The Hartree–Fock weight in 1H-1,2,4-triazole, from energy moments

1H-1,2,4-Triazole, C₂H₃N₃, is the planar ring NH–N–CH–N–CH, numbered 1 to 5 in that order. The ring atoms lie on a circle in the yz plane, with z pointing from its centre to N1 and numbers increasing from +z towards +y, and outside bonds are radial. It has N1–N2 = 1.33, N2–C3 = 1.32, C3–N4 = 1.36, N4–C5 = 1.31, C5–N1 = 1.37, N–H = 1.01 and C–H = 1.09 Å. Ĥ is the Coulomb Hamiltonian of 6 π electrons (30 more are frozen) in 5 orbitals: π₁² π₂² π₃² of Hartree–Fock (RHF) in cc-pVDZ, and the 2 virtual π combinations closest to the STO-3G space. Its rounded integrals define a finite-basis problem, not the continuum one. Energies are in mEh, with totals counted from E(RHF) = −240.814 Eh. The Fock levels are π₁ −632 (39% on N1), π₂ −413 (46% on N4), π₃ −366 (37% on N2), π₄ 245 (34% on C5) and π₅ 326 (37% on C3). Percentages are uncertified weights of orbitals on atoms and, below, of vectors in excitations i → a of the RHF determinant (only the largest are listed).

ψ is the lowest of 50 ¹A′ states (in Cs), with energy E₀. Bound w = |⟨Φ|ψ⟩|², for the RHF determinant Φ, from its Lanczos coefficients a_k (diagonal) and b_k, which encode its energy moments, and a sharp floor under the second level. Bounds are rounded outwards. Widths are taken from the printed bounds; other table entries, intermediate steps and diagnostics use unrounded values.

As exceptions, (V/D)², the share of the variance and the share of the slack come from the printed numbers.

The second ¹A′ level (42% π₂ → π₄), rounded down, is β = 270. A verified Cholesky factorization of Ĥ − β plus a rank-one term proves that only ψ lies below it (this step needs the whole matrix, and is not timed below). So w is Φ's whole weight below 270. These are the heaviest excitations in ψ, each with the norm V and mean energy D of its part of ĤΦ, and the first-order weight (V/D)² (all uncertified):
excitation | coupling V | energy D | (V/D)² | weight in ψ
π₃² → π₄² | 93 | 693 | 0.018 | 0.017
π₁ π₃ → π₄ π₅ | 82 | 1145 | 0.0051 | 0.010
π₂ π₃ → π₄ π₅ | 82 | 872 | 0.0088 | 0.0096
π₂² → π₅² | 79 | 958 | 0.0068 | 0.0065
π₃² → π₅² | 70 | 928 | 0.0057 | 0.0040

Their V² make up 70% of the variance, b₁² = 218.16². With a₁ = 0, Cantelli's inequality gives w ≥ 270²/(270² + 218.16²) > 0.604. Next, a₂ = 912.80, so the Ritz values are 456.4 ∓ √(456.4² + 218.16²) = −49.46 and 962.26. As E₀ is below the first, averaging (Ĥ − 962.26)² in Φ gives w ≤ (218.16² + 962.26²)/1011.72² ≈ 0.952 (Gauss). For the other side, the pivots of the Lanczos matrix minus β start from d₁ = −270, with d₂ = 912.80 − 270 + 218.16²/270 = 819.1. Closing the chain with a* = β + b₂²/d₂ = 270 + 334.76²/819.1 = 406.8 makes β an eigenvalue, with the levels −64.4, 270 and 1114 (Gauss–Radau) and the lowest eigenvector (1, −0.2951, 0.2096). No spectrum with these moments has less weight below β (Chebyshev–Markov–Stieltjes), so w ≥ 1/(1 + 0.2951² + 0.2096²) ≈ 0.884.

Repeating this for 7 steps (0.7 ms to find a_k and b_k), the lowest levels also enclose E₀ (Lehmann, Ritz). The last column uses the uncertified w = 0.93768:
k | a_k | b_k | d_k | a* | E₀ ≥ | E₀ ≤ | w ≥ | w ≤ | width/(1 − w)
1 | 0 | 218 | −270 | 94 | −176.3 | 0 | 0.604 | 1 | 6.4
2 | 913 | 335 | 819 | 407 | −64.4 | −49.4 | 0.884 | 0.952 | 1.1
3 | 1518 | 594 | 1111 | 588 | −55.5 | −53.2 | 0.928 | 0.942 | 0.22
4 | 1523 | 593 | 935 | 647 | −54.28 | −53.87 | 0.9356 | 0.9388 | 0.051
5 | 1509 | 473 | 863 | 529 | −54.065 | −54.007 | 0.93740 | 0.93794 | 0.0087
6 | 1157 | 580 | 628 | 806 | −54.044 | −54.030 | 0.93761 | 0.93777 | 0.0026
7 | 1449 | 581 | 643 | 794 | −54.0396 | −54.0364 | 0.937661 | 0.937703 | 0.00067

At k = 3, 69% of the slack is in the lower bound, whose spectrum puts 0.023 at 270. The true second level has 5.9×10⁻⁵, and the heaviest excited levels have 0.010 at 605 (45% π₃² → π₄²), 0.0071 at 699 (30% π₂ π₃ → π₄ π₅) and 0.0095 at 958 (17% π₂ π₃ → π₄ π₅), uncertified. Lowering β to 108 or 11 would leave w ≥ 0.901 or 0.765. Knowing E₀ = −54.04 would give Eckart's w ≥ 270/324.04 ≈ 0.833, and Gordon's w ≤ 1/(1 + (54.04/218.16)²) ≈ 0.943, and then [0.9294, 0.9387] at k = 2, [0.9363, 0.9379] at k = 3 and [0.93744, 0.93773] at k = 4.